Building Bazley's bound for ¹A₁, ³B₂ and ³A₁ in two electrons on charges 3/2, 3/2, 3/2, 3/2 and 1/2 (centred square, R = 1.5 bohr)

Two electrons move in the continuum around fixed point charges: X(2), X(3), X(4) and X(5) go round a square, at a distance R from X(1) at its centre, where R = 1.5. In atomic units Ĥ = h₁ + h₂ + 1/r₁₂, with h = −∇²/2 − (3/2)/r_X(1) − (3/2)/r_X(2) − (3/2)/r_X(3) − (3/2)/r_X(4) − (1/2)/r_X(5). Energies omit the Coulomb energy among the centres, (3/4)/1.5 + 3·(9/4)/1.5 + 2·(3/4)/2.1213 + 2·(9/4)/2.1213 + (3/4)/3 + (9/4)/3 ≈ 8.828. The point group is C2v, with X(1) at (0, 0, −0.23), X(2) at (0, 1.50, −0.23), X(3) at (0, 0, 1.27) and X(5) at (0, 0, −1.73) and the others placed by symmetry. In each of the sectors ¹A₁ (totally symmetric), ³B₂ (transforming like y) and ³A₁, the levels are E₀ ≤ E₁ ≤ …, with each multiplet counted once. Which configurations carry the lower bound on E₀?

Bounds are rounded outwards (lower ones down, upper ones up). Gaps and percentages come from the printed numbers.

The states of h below −1 are counted by the eigenvalues above 1 of its Birman–Schwinger kernel. Expanding that in 1425 Sturmians, with a bound on the rest, shows that eigenvalue number 29 is at most 0.979, so there are only 28: 12×a₁ + 7×b₂ + 6×b₁ + 3×a₂. Gaussian orbitals |i⟩ approximate those, and 3×b₂ + 5×a₁ + 2×b₁ + a₂ more, marked °, allow for correlation. Bounds on their residuals prove h ≥ Σ eᵢ|i⟩⟨i| − 1(1 − P), where P projects on all 39. These are the main ones used below, with their radius about the centre of charge, their mean inverse distance from each kind of centre (which shows where they sit) and their e:

orbital | √⟨r²⟩ | ⟨1/r_X(1)⟩ | ⟨1/r_X(2)⟩ | ⟨1/r_X(3)⟩ | ⟨1/r_X(5)⟩ | e
1a₁ | 1.05 | 1.49 | 0.70 | 0.81 | 0.58 | −4.522
1b₂ | 1.60 | 0.74 | 1.02 | 0.52 | 0.49 | −3.531
2a₁ | 1.51 | 0.79 | 0.56 | 1.44 | 0.48 | −3.389
3a₁ | 1.75 | 0.97 | 0.95 | 0.50 | 0.49 | −2.898
1b₁ | 1.7 | 0.74 | 0.53 | 0.58 | 0.47 | −2.611
4a₁ | 2.0 | 0.72 | 0.50 | 0.56 | 0.92 | −2.345
2b₂ | 2.1 | 0.54 | 0.53 | 0.61 | 0.42 | −2.085
3b₂ | 2.9 | 0.50 | 0.48 | 0.38 | 0.36 | −1.724
6a₁ | 2.9 | 0.49 | 0.36 | 0.56 | 0.34 | −1.685
7b₂ | 4.7 | 0.32 | 0.30 | 0.26 | 0.25 | −1.044
10b₂° | 3.1 | 0.78 | 0.57 | 0.52 | 0.42 | −0.465
17a₁° | 2.9 | 0.99 | 0.47 | 0.77 | 0.48 | −0.391

Without repulsion a configuration has its bare energy, the sum of its e. A state with an electron outside P is only known to lie above −4.522 − 1 = −5.522, a ceiling on every bound from these orbitals. Bazley's projection restores part of the repulsion: by Cauchy–Schwarz, 1/r₁₂ is at least the operator that is (Q r₁₂ Q)⁻¹ on a set Q of configurations and 0 elsewhere, so that replacement lowers every level. A bound is set either by an eigenvalue of the matrix inside Q or by something left outside. Q starts from the lowest configuration. Each later step adds the lowest one outside if that holds the bound down, and otherwise the one that gains most at that step. The first few give a certificate: with their bare energies D on a diagonal and a rounded matrix M ≥ Q r₁₂ Q, completing squares in D + M⁻¹ − x leaves as many negative ones as there are eigenvalues below x. That is done with the exact M⁻¹ and shown rounded, without terms under 0.0005, and rounding M and x can leave it a little below the table's row for the same configurations. The conclusions use each table's last row, and not these short certificates.

¹A₁ has 17·18/2 (a₁⊗a₁) + 10·11/2 (b₂⊗b₂) + 8·9/2 (b₁⊗b₁) + 4·5/2 (a₂⊗a₂) = 254 configurations. From above, 256 correlated Gaussians give −8.1631, which leaves 0.8809 to recover from bare (1a₁)².

added to Q | its bare energy | bound set by | E₀ ≥ | recovered
(1a₁)² | −4.522 − 4.522 = −9.044 | Q's matrix | −8.305 | 83.9%
1a₁ 3a₁ | −4.522 − 2.898 = −7.420 | Q's matrix | −8.282 | 86.5%
1a₁ 4a₁ | −4.522 − 2.345 = −6.867 | Q's matrix | −8.269 | 88.0%
(2a₁)² | −3.389 − 3.389 = −6.778 | Q's matrix | −8.260 | 89.0%
(1b₂)² | −3.531 − 3.531 = −7.062 | Q's matrix | −8.252 | 89.9%
(3a₁)² | −2.898 − 2.898 = −5.796 | Q's matrix | −8.247 | 90.5%
(1b₁)² | −2.611 − 2.611 = −5.222 | Q's matrix | −8.244 | 90.8%
all 254 |  | Q's matrix | −8.202 | 95.6%

For the first three, with x = −8.27:

rows of M | rows of M⁻¹, to four decimals | diagonal of D + M⁻¹ − x
1.353  −0.350  −0.244 | 0.7960  0.1543  0.0942 | 0.0220
−0.350  1.811  −0.009 | 0.1543  0.5821  0.0207 | 1.4321
−0.244  −0.009  2.076 | 0.0942  0.0207  0.4929 | 1.8959

The quadratic form is about 1.896(v₃ + 0.050v₁ + 0.011v₂)² + 1.432(v₂ + 0.107v₁)² + 0.0009v₁². Outside Q nothing is below 1a₁ 2a₁ at −7.911, so E₀ ≥ −8.27, against the table's −8.269.

³B₂ has 17·10 (a₁⊗b₂) + 8·4 (b₁⊗a₂) = 202 configurations. From above, 256 correlated Gaussians give −7.5037, which leaves 0.5493 to recover from bare 1a₁ 1b₂.

added to Q | its bare energy | bound set by | E₀ ≥ | recovered
1a₁ 1b₂ | −4.522 − 3.531 = −8.053 | Q's matrix | −7.561 | 89.6%
1b₂ 3a₁ | −3.531 − 2.898 = −6.429 | Q's matrix | −7.541 | 93.2%
1a₁ 3b₂ | −4.522 − 1.724 = −6.246 | Q's matrix | −7.536 | 94.1%
3a₁ 3b₂ | −2.898 − 1.724 = −4.622 | Q's matrix | −7.533 | 94.7%
2a₁ 2b₂ | −3.389 − 2.085 = −5.474 | Q's matrix | −7.531 | 95.0%
1a₁ 7b₂ | −4.522 − 1.044 = −5.566 | Q's matrix | −7.530 | 95.2%
1a₁ 10b₂° | −4.522 − 0.465 = −4.987 | Q's matrix | −7.528 | 95.6%
all 202 |  | Q's matrix | −7.516 | 97.8%

For the first three, with x = −7.539:

rows of M | rows of M⁻¹, to four decimals | diagonal of D + M⁻¹ − x
2.04  −0.53  −0.30 | 0.5233  0.0994  0.0493 | 0.0093
−0.53  2.71  0.16 | 0.0994  0.3891  −0.0113 | 1.4991
−0.30  0.16  2.86 | 0.0493  −0.0113  0.3555 | 1.6485

The quadratic form is about 1.648(v₃ + 0.030v₁ − 0.007v₂)² + 1.499(v₂ + 0.067v₁)² + 0.0012v₁². Outside Q nothing is below 1b₂ 2a₁ at −6.920, so E₀ ≥ −7.539, against the table's −7.536.

³A₁ has 17·16/2 (a₁⊗a₁) + 10·9/2 (b₂⊗b₂) + 8·7/2 (b₁⊗b₁) + 4·3/2 (a₂⊗a₂) = 215 configurations. From above, 256 correlated Gaussians give −7.3311, which leaves 0.5799 to recover from bare 1a₁ 2a₁.

added to Q | its bare energy | bound set by | E₀ ≥ | recovered
1a₁ 2a₁ | −4.522 − 3.389 = −7.911 | 1a₁ 3a₁ | −7.420 | 84.7%
1a₁ 3a₁ | −4.522 − 2.898 = −7.420 | Q's matrix | −7.390 | 89.8%
2a₁ 4a₁ | −3.389 − 2.345 = −5.734 | Q's matrix | −7.378 | 91.9%
1a₁ 6a₁ | −4.522 − 1.685 = −6.207 | Q's matrix | −7.373 | 92.8%
2a₁ 3a₁ | −3.389 − 2.898 = −6.287 | Q's matrix | −7.369 | 93.5%
1b₂ 2b₂ | −3.531 − 2.085 = −5.616 | Q's matrix | −7.367 | 93.8%
1a₁ 17a₁° | −4.522 − 0.391 = −4.913 | Q's matrix | −7.366 | 94.0%
all 215 |  | Q's matrix | −7.344 | 97.8%

For the first three, with x = −7.379:

rows of M | rows of M⁻¹, to four decimals | diagonal of D + M⁻¹ − x
1.919  −0.037  −0.379 | 0.5358  0.0115  0.0734 | 0.0038
−0.037  1.942  −0.033 | 0.0115  0.5153  0.0077 | 0.4743
−0.379  −0.033  2.773 | 0.0734  0.0077  0.3707 | 2.0157

The quadratic form is about 2.016(v₃ + 0.036v₁ + 0.004v₂)² + 0.474(v₂ + 0.024v₁)² + 0.0009v₁². Outside Q nothing is below 1a₁ 4a₁ at −6.867, so E₀ ≥ −7.379, against the table's −7.378.

Taking out of the full Q every configuration with an orbital of one symmetry lowers the bounds by:

orbitals | ¹A₁ | ³B₂ | ³A₁
a₁ | 0.842 (to bare (1a₁)²) | 0.537 (to bare 1a₁ 1b₂) | 0.567 (to bare 1a₁ 2a₁)
b₂ | 0.021 | 0.537 (to bare 1a₁ 1b₂) | 0.005
b₁ | 0.008 | 0.002 | 0.002
a₂ | 0.001 | 0.002 | under 0.001

The full bounds took 36 s. In the vector that attains each (uncertified), the slack comes from the projected repulsion and from replacing h by e. Those two parts reach from the unrounded bound up to that vector's own true energy, and so need not add up to the gap to the Gaussians' upper bound. That gap is also given relative to the ionization energy (the ion's ground energy, from a separate trial function, less this level's upper bound: −4.518 + 8.163 = 3.645 for ¹A₁, −4.518 + 7.503 = 2.985 for ³B₂, −4.518 + 7.331 = 2.813 for ³A₁).

sector | leading weights | true − projected repulsion | ⟨h₁ + h₂⟩ − bare | gap
¹A₁ | (1a₁)² 0.968, 1a₁ 3a₁ 0.016, (1b₂)² 0.0045 | 0.8183 − 0.7793 = 0.0390 | 0.0073 | 0.0389 (1.1%)
³B₂ | 1a₁ 1b₂ 0.990, 1b₂ 3a₁ 0.0066, 1a₁ 3b₂ 0.0017 | 0.5248 − 0.5199 = 0.0049 | 0.0071 | 0.0123 (0.41%)
³A₁ | 1a₁ 2a₁ 0.992, 2a₁ 4a₁ 0.0022, 1a₁ 6a₁ 0.0018 | 0.5580 − 0.5512 = 0.0068 | 0.0069 | 0.0129 (0.46%)